Three qubits on a chain with XY exchange, and one mode with longitudinal coupling

With Pauli matrices X, Y, Z and an untruncated oscillator a, in units of a's quantum,
H = 0.5(Z₁ + Z₂ + Z₃) + 0.5(X₁X₂ + Y₁Y₂ + X₂X₃ + Y₂Y₃) + a†a + 0.5(Z₁ − Z₂ + Z₃)(a + a†).
Bound the ground energy E from below, by sums of squares and by constraints on the ground state's moments.

Bounds are rounded outwards (lower ones down, upper ones up). Gaps and percentages come from the printed numbers, unless stated otherwise.

H is real and commutes with Z₁Z₂Z₃ and the relabelling (3 → 1, 1 → 3). A Ritz state with up to 16 quanta gives E ≤ −3.115206, which is S ≈ 1.20 below the uncoupled level at −1.914. Dropping the square A†A with A = 0.5(Z₁ − Z₂ + Z₃) + a leaves −0.75 + 0.5(Z₁ + Z₂ + Z₃) + 0.5(X₁X₂ + Y₁Y₂ + Z₁Z₂ − Z₁Z₃ + X₂X₃ + Y₂Y₃ + Z₂Z₃), so E ≥ −3.4821, a gap of 0.31 S.

Any other squares A†A may be dropped too, if what remains acts on the qubits alone. Letting A combine a, a† and qubit operators of the same symmetry gives −3.1394, closing 93% of that gap. Further terms in A, the best pair first, with the runners-up in brackets:
Z₂a and Z₂a†: −3.1164, 99.7% closed (in their place, the pair with Z₁Z₃a would reach about −3.1164 and that with X₁Z₂X₃a −3.1367).

Pruned and rounded, such a certificate is H = R + Σ Qᵢⱼvᵢ†vⱼ, with Q positive semidefinite and given by its lower triangle:
v = (1, X₁X₂ + X₂X₃, Y₁Y₂ + Y₂Y₃, Z₁Z₂ + Z₂Z₃, X₁Z₂X₃, Y₁Z₂Y₃, a, a†, Z₂a, Z₂a†),
Q = [0.389; 0.121, 0.045; 0.121, 0.044, 0.045; −0.196, −0.068, −0.068, 0.273; −0.109, −0.061, −0.061, −0.031, 0.223; −0.109, −0.061, −0.061, −0.031, 0.222, 0.223; −0.205, −0.075, −0.075, 0.116, 0.104, 0.104, 0.128; 0.205, 0.075, 0.075, −0.116, −0.104, −0.104, −0.128, 0.128; −0.282, −0.081, −0.081, 0.387, −0.123, −0.123, 0.138, −0.138, 0.594; −0.218, −0.081, −0.081, 0.113, 0.123, 0.123, 0.138, −0.138, 0.128, 0.15].
Expanding reproduces H's terms with oscillators, for example:
Z₁a: 0.387 + 0.113 = 0.5
Z₂a: −0.282 − 0.218 = −0.5
a†a: 0.128 + 0.128 + 0.594 + 0.15 = 1
a: −0.205 + 0.205 = 0
X₁X₂a: −0.075 + 0.075 = 0
iX₁Y₂a: 0.081 − 0.081 = 0
iY₁X₂a: −0.081 + 0.081 = 0
Y₁Y₂a: −0.075 + 0.075 = 0
Z₁Z₂a: 0.116 − 0.116 = 0
X₁X₃a: −0.123 + 0.123 = 0
What remains is R = −1.839 + 0.5(Z₁ + Z₃) + 0.776Z₂ + 0.122(X₁X₂ + Y₁Y₂ + X₂X₃ + Y₂Y₃) + 0.48(Z₁Z₂ + Z₂Z₃) − 0.09(X₁X₃ + Y₁Y₃) − 0.102Z₁Z₃ + 0.122(X₁X₂Z₃ + Y₁Y₂Z₃ + Z₁X₂X₃ + Z₁Y₂Y₃) + 0.218(X₁Z₂X₃ + Y₁Z₂Y₃), whose lowest eigenvalue gives E ≥ −3.129. This short version closes 96% of the first gap.

Allowing every A that is linear in the oscillator is the same as minimizing ⟨H⟩ over moments of degree 2 with all ⟨A†A⟩ ≥ 0, and gives −3.11541. An eigenstate also has ⟨[H, O]⟩ = 0, which that optimum violates. Of the most violated cases, these four gain most, with shares from unrounded bounds:
[H, X₁X₂Z₃a] = −0.5X₁X₂ − 0.5i(X₁Y₂Z₃ − Y₁X₂Z₃) − iX₁Y₃a − X₁X₂Z₃a + i(X₁Y₂Z₃a + Y₁X₂Z₃a) − i(X₁Y₂Z₃a² + X₁Y₂Z₃a†a − Y₁X₂Z₃a² − Y₁X₂Z₃a†a) has the mean −0.0080. Imposed alone, it closes 9.1% of what is left.
[H, Y₁Y₂Z₃a] = −0.5Y₁Y₂ − 0.5i(X₁Y₂Z₃ − Y₁X₂Z₃) + iY₁X₃a − i(X₁Y₂Z₃a + Y₁X₂Z₃a) − Y₁Y₂Z₃a − i(X₁Y₂Z₃a² + X₁Y₂Z₃a†a − Y₁X₂Z₃a² − Y₁X₂Z₃a†a) has the mean −0.0080. Imposed alone, it closes 9.1% of what is left.
[H, Y₁Y₂a] = −0.5i(X₁Y₂ − Y₁X₂) − 0.5Y₁Y₂Z₃ − i(X₁Y₂a + Y₁X₂a) − Y₁Y₂a + iY₁Z₂X₃a − i(X₁Y₂a² + X₁Y₂a†a − Y₁X₂a² − Y₁X₂a†a) has the mean 0.0080. Imposed alone, it closes 9.1% of what is left.
[H, X₁X₂a] = −0.5i(X₁Y₂ − Y₁X₂) − 0.5X₁X₂Z₃ − X₁X₂a + i(X₁Y₂a + Y₁X₂a) − iX₁Z₂Y₃a − i(X₁Y₂a² + X₁Y₂a†a − Y₁X₂a² − Y₁X₂a†a) has the mean 0.0080. Imposed alone, it closes 9.1% of what is left.
A ground state has ⟨O†[H, O]⟩ ≥ 0 as well, since O cannot lower its energy. One case limits the fourth moment:
O = a²: ⟨Z₁a†²a − Z₂a†²a + Z₃a†²a + 2a†²a²⟩ ≤ 0.

In the table O runs over the products whose commutator fits the degree, and ⟨Oᵢ†[H, Oⱼ]⟩ is a positive matrix. A row keeps the bound from a subset of its constraints if that came out higher.
constraints | moments | lower bound | gap/S | time
degree 2: squares | 67 | −3.11541 | 1.7e-4 | 10 ms
and [H, O] | 67 | −3.115277 | 5.9e-5 | 20 ms
and O†[H, O] | 67 | −3.115277 | 5.9e-5 | 80 ms
degree 4: squares alone | 161 | −3.11541 | 1.7e-4 | 0.1 s
and O†[H, O] for O = a² | 161 | −3.115247 | 3.4e-5 | 70 ms
and [H, O] | 161 | −3.115228 | 1.8e-5 | 80 ms
and O†[H, O] | 161 | −3.115228* | 1.8e-5 | 1 s
*Proved, but the solver was too inaccurate to tell whether these constraints give more.
Squares of degree 4 alone gain nothing, as their quartic terms cannot cancel. The solver's residuals are bounded with the ground state's ‖aᵏψ‖ ≤ 1.5ᵏ, which follows from taking those powers for O. Maximizing ⟨H⟩ under the last row's constraints gives E ≤ −3.115130 with no trial state.

With ⟨H⟩ held below the Ritz bound, the sixth row encloses these moments of the equal mixture of ground states:
moment | first row's optimum (uncertified) | proved
⟨Z₁⟩ | −0.923 | [−0.9234, −0.9233]
⟨Z₂⟩ | 0.846 | [0.8466, 0.8468]
⟨X₁X₂⟩ | −0.353 | [−0.3528, −0.3526]
⟨Y₁Y₂⟩ | −0.353 | [−0.3528, −0.3526]
⟨Z₁a⟩ | −1.270 | [−1.2710, −1.2708]
⟨Z₂a⟩ | 1.195 | [1.1951, 1.1952]
⟨a²⟩ | 1.868 | [1.8684, 1.8686]
⟨a†a⟩ | 1.826 | [1.8271, 1.8273]